Density inequalities against level counting for Sg

In atomic units and in the continuum, 106 electrons around a fixed charge 106 have H = Σ (pᵢ²/2 − 106/rᵢ) + Σ 1/rᵢⱼ, with 5565 pairs. Bound the lowest energy E.

Final and intermediate bounds are rounded outwards (lower ones down, upper ones up) unless marked ≈, with the constant K rounded down. Gaps come from the printed bounds.

1. No repulsion. The kinetic energy at density ρ is at least K∫ρ^(5/3) (Lieb–Thirring), with K = 2.23 (Frank, Hundertmark, Jex and Nam), and Kρ^(5/3) − Wρ ≥ −cW₊^(5/2) with c = 0.4(0.6/K)^(3/2). Here c ≤ 0.0559. Write 106/r = W + 106/0.43, so that W > 0 only for r < 0.43 and ∫W₊^(5/2) = (5π²/4)·106^(5/2)·√0.43 ≤ 935900. Then E ≥ −0.0559·935900 − 106·106/0.43 ≥ −78450.

2. Screening. By Lieb and Oxford, Σ 1/rᵢⱼ averages at least the Hartree energy D less 1.68∫ρ^(4/3). Since 1.68ρ^(4/3) ≤ 0.05ρ^(5/3) + 0.84²ρ/0.05, that costs 0.84²·106/0.05 ≤ 1496 and leaves K = 2.18, with c ≤ 0.0578. By convexity D ≥ ∫ρu/r − ½∫u′²dr for any u(r) with u(0) = 0.
Take u = 106 − 106(1 − x)² for x = r/0.39 below 1, and u = 106 beyond. Then (106 − u)/r = W, with W = 106(1 − x)²/r inside and W = 0 outside.
½∫u′²dr = (106²·4/3)/0.78 ≤ 19210 and ∫W₊^(5/2) = 4π·(512/693)·106^(5/2)·√0.39 ≤ 670800, so
E ≥ −0.0578·670800 − 19210 − 1496 ≥ −59480.
With u = 106 − 106e^(−6.6r) the potential left over has rW = 106e^(−6.6r).
½∫u′²dr = 106²·6.6/4 ≤ 18540 and ∫W₊^(5/2) = 4π·106^(5/2)·√(π/16.5) ≤ 634400, so
E ≥ −0.0578·634400 − 18540 − 1496 ≥ −56710.

3. Counting levels instead. Without repulsion the electrons fill the shells −5618/n² as 2, 8, 18, 32, 46, and E ≥ −5618·(2 + 8/4 + 18/9 + 32/16 + 46/25) ≥ −55290.

4. A trial state. For this bound, take the filling 1s² 2p⁶ 2s² 3d¹⁰ 3s² 3p⁶ 4f¹⁴ 4s² 4p⁶ 4d¹⁰ 5g¹⁸ 5s² 5p⁶ 5d¹⁰ 5f¹⁰, which needn't be the atom's own. Average over determinants and drop exchange. By Newton's theorem each pair repels by at most ⟨1/r⟩ of its later member, so each subshell sees a point charge Z* and can be hydrogenic. Within a nodeless one there is a further factor 1 − C(4n, 2n)/16ⁿ, at most 5/8 for 1s, 0.73 for 2p, 0.78 for 3d, 0.81 for 4f and 0.83 for 5g. Some combination of hydrogenic 4f and 5f is orthogonal to the 4f already chosen, and serves as 5f with energy at most −Z*²/50; likewise for 2s, 3s, 3p, 4s, 4p, 4d, 5s, 5p and 5d.
1s²: Z* = 106 − 5/16 = 105.6875, energy −2·105.6875²/2 ≤ −11169
2p⁶: Z* = 106 − 2 − 2.5·0.73 = 102.175, energy −6·102.175²/8 ≤ −7829
2s²: Z* = 106 − 8 − 0.5 = 97.5, energy −2·97.5²/8 ≤ −2376
3d¹⁰: Z* = 106 − 10 − 4.5·0.78 = 92.49, energy −10·92.49²/18 ≤ −4752
3s²: Z* = 106 − 20 − 0.5 = 85.5, energy −2·85.5²/18 ≤ −812
3p⁶: Z* = 106 − 22 − 2.5 = 81.5, energy −6·81.5²/18 ≤ −2214
4f¹⁴: Z* = 106 − 28 − 6.5·0.81 = 72.735, energy −14·72.735²/32 ≤ −2314
4s²: Z* = 106 − 42 − 0.5 = 63.5, energy −2·63.5²/32 ≤ −252
4p⁶: Z* = 106 − 44 − 2.5 = 59.5, energy −6·59.5²/32 ≤ −663
4d¹⁰: Z* = 106 − 50 − 4.5 = 51.5, energy −10·51.5²/32 ≤ −828
5g¹⁸: Z* = 106 − 60 − 8.5·0.83 = 38.945, energy −18·38.945²/50 ≤ −546
5s²: Z* = 106 − 78 − 0.5 = 27.5, energy −2·27.5²/50 ≤ −30
5p⁶: Z* = 106 − 80 − 2.5 = 23.5, energy −6·23.5²/50 ≤ −66
5d¹⁰: Z* = 106 − 86 − 4.5 = 15.5, energy −10·15.5²/50 ≤ −48
5f¹⁰: Z* = 106 − 96 − 4.5 = 5.5, energy −10·5.5²/50 ≤ −6.0
The sum is −33905, and rounding up, E ≤ −33900.

Result: −55290 ≤ E ≤ −33900. Relative to the trial state's total binding, 33900, the gaps are 131% (Lieb–Thirring), 75.5% (quadratic screening), 67.3% (exponential screening) and 63.1% (bare shells). A numerical mean field gives −35930 (uncertified), 19360 above the lower bound and 2030 below the upper. Steps 1 and 3 bound the same operator, and step 1 is 23160 lower. With its radius retuned it scales as 1/K, so the semiclassical K = 2.871 would give −78450·2.23/2.871 ≈ −60900. Screening wins back 21740, which is less than that loss of 23160.